Hydrogen in a spherical cavity with a screening cloud: hypervirial bounds

In atomic units, H = −½∇² − 1/r + 1 − (4/27)r² acts in the 3D continuum region r < 1.5, with ψ = 0 at r = 1.5. The terms after the first two are the potential of a uniform cloud of charge −1 that fills the ball. Use moments of the density to locate E, the lowest level with ℓ = 1, and its force on the wall at r = R = 1.5, meaning −∂E/∂R at fixed potential. Levels are counted within that sector.

Bounds, including intermediate ones, are rounded outwards (lower ones down, upper ones up), and the e at which the search starts is rounded down. Gaps come from the printed numbers.

With r = 1.5x and e = 4.5E, u = r × (radial function) obeys −u″ + Qu = eu, where Q = 2/x² − 3/x + 9/2 − (3/2)x². Let ∫u² dx = 1 and w = u′(1)². For g(0) = 0, the commutator with g∂ + ∂g gives ⟨Dg⟩ = g(1)w, where Dg = ½g‴ + 2(e − Q)g′ − Q′g. So
  g = x: w = 2e + 3⟨1/x⟩ − 9 + 6⟨x²⟩
  g = x²: w = 4e⟨x⟩ − 4⟨1/x⟩ + 9 − 18⟨x⟩ + 9⟨x³⟩
  g = x³: w = 6e⟨x²⟩ − 5 + 15⟨x⟩ − 27⟨x²⟩ + 12⟨x⁴⟩
  g = x⁴: w = 8e⟨x³⟩ + 21⟨x²⟩ − 36⟨x³⟩ + 15⟨x⁵⟩
  g = x⁵: w = 10e⟨x⁴⟩ + 14⟨x²⟩ + 27⟨x³⟩ − 45⟨x⁴⟩ + 18⟨x⁶⟩
  g = x⁶: w = 12e⟨x⁵⟩ + 40⟨x³⟩ + 33⟨x⁴⟩ − 54⟨x⁵⟩ + 21⟨x⁷⟩
  g = x⁷: w = 14e⟨x⁶⟩ + 81⟨x⁴⟩ + 39⟨x⁵⟩ − 63⟨x⁶⟩ + 24⟨x⁸⟩
  g = x⁸: w = 16e⟨x⁷⟩ + 140⟨x⁵⟩ + 45⟨x⁶⟩ − 72⟨x⁷⟩ + 27⟨x⁹⟩
If Dg > 0 inside and g(1) ≤ 0, the two sides have opposite signs, so no level has that e. Dg is linear in e, so checking two energies excludes all between. The windows below are placed knowing the levels, from local-energy bounds.

The terms 1 − (4/27)r² are at least 2/3. Removing the wall at r = 1.5 lowers every level, to the Coulomb level n = 1 + 1 = 2, so E ≥ −1²/(2·2²) + 2/3 ≥ 0.5416. The search therefore starts at e = 2.

g = x − 3x² + 2x³ has g(1) = 0 and
  x·Dg = e(2x − 12x² + 12x³) + 15 − 46x + 84x² − 48x³ − 27x⁴ + 24x⁵.
At e = 2 that is 15 − 42x + 60x² − 24x³ − 27x⁴ + 24x⁵, whose coefficients of x^j(1 − x)^(5 − j) are 15, 33, 42, 54, 12, 6.
At e = 10 that is 15 − 26x − 36x² + 72x³ − 27x⁴ + 24x⁵, which stays above 0.35 on 0 < x < 1, coming closest near x = 0.59.
This excludes 2 ≤ e ≤ 10.

g = 2x + x² − 11x³ + 8x⁴ has g(1) = 0 and
  x·Dg = e(4x + 4x² − 66x³ + 64x⁴) + 2 + 46x − 183x² + 477x³ − 279x⁴ − 132x⁵ + 120x⁶.
At e = 10 that is 2 + 86x − 143x² − 183x³ + 361x⁴ − 132x⁵ + 120x⁶, which stays above 1.9 on 0 < x < 1, coming closest near x = 0.
At e = 12 that is 2 + 94x − 135x² − 315x³ + 489x⁴ − 132x⁵ + 120x⁶, which stays above 0.28 on 0 < x < 1, coming closest near x = 0.62.
This excludes 10 ≤ e ≤ 12.

g = x − 3x² + 24x³ − 66x⁴ + 65x⁵ − 21x⁶ has g(1) = 0 and
  x·Dg = e(2x − 12x² + 144x³ − 528x⁴ + 650x⁵ − 252x⁶) + 15 − 156x + 414x² − 1118x³ + 3264x⁴ − 3330x⁵ + 144x⁶ + 1170x⁷ − 441x⁸.
At e = 12 that is 15 − 132x + 270x² + 610x³ − 3072x⁴ + 4470x⁵ − 2880x⁶ + 1170x⁷ − 441x⁸, which stays above 0.12 on 0 < x < 1, coming closest near x = 0.26.
At e = 15 that is 15 − 126x + 234x² + 1042x³ − 4656x⁴ + 6420x⁵ − 3636x⁶ + 1170x⁷ − 441x⁸, which stays above 0.18 on 0 < x < 1, coming closest near x = 0.59.
This excludes 12 ≤ e ≤ 15.

g = x − 24x³ − 193x⁴ + 1144x⁵ − 2030x⁶ + 1512x⁷ − 410x⁸ has g(1) = 0 and
  x·Dg = e(2x − 144x³ − 1544x⁴ + 11440x⁵ − 24360x⁶ + 21168x⁷ − 6560x⁸) + 3 + 111x − 360x² + 12617x³ − 43364x⁴ + 3714x⁵ + 108293x⁶ − 93114x⁷ − 13110x⁸ + 36288x⁹ − 11070x¹⁰.
At e = 28 that is 3 + 167x − 360x² + 8585x³ − 86596x⁴ + 324034x⁵ − 573787x⁶ + 499590x⁷ − 196790x⁸ + 36288x⁹ − 11070x¹⁰, which stays above 1.8 on 0 < x < 1, coming closest near x = 0.70.
At e = 36 that is 3 + 183x − 360x² + 7433x³ − 98948x⁴ + 415554x⁵ − 768667x⁶ + 668934x⁷ − 249270x⁸ + 36288x⁹ − 11070x¹⁰, which stays above 2.9 on 0 < x < 1, coming closest near x = 0.34.
This excludes 28 ≤ e ≤ 36.

Local-energy bounds show that the lowest level is the only one between e = 15 and 28, with the next Δ ≈ 38.0 higher. For each degree of g, linear programs extend chains of excluded windows inwards from those two values until the steps become small, each aimed part of the way to the known level and checked exactly. On what is left, any g with g(1) = 1 puts w between the extremes of Dg.
degree | new windows | e ≥ | e ≤ | gap/Δ | w ≥ | w ≤ | seconds
4 | 0 | 15 | 28 | 0.34 | 28 | 56 | 0.07
6 | 3 | 15 | 28 | 0.34 | 30 | 56 | 0.1
8 | 15 | 18.28 | 18.86 | 0.015 | 35.4 | 36.7 | 0.4
10 | 16 | 18.488 | 18.513 | 6.6e-4 | 35.867 | 35.916 | 0.5
12 | 20 | 18.50133 | 18.50171 | 1.0e-5 | 35.89275 | 35.89355 | 0.8
The best of these give 4.111406 ≤ E ≤ 4.111492, and the force w/(2R³) = w/6.75 lies between 5.31744 and 5.31757.

The eigenfunction has e ≈ 18.50, ⟨1/x⟩ ≈ 1.910, ⟨x⟩ ≈ 0.5785 and ⟨x²⟩ ≈ 0.3601 (uncertified), so the first relation reads w ≈ 37.00 + 5.73 − 9.00 + 2.16 ≈ 35.9.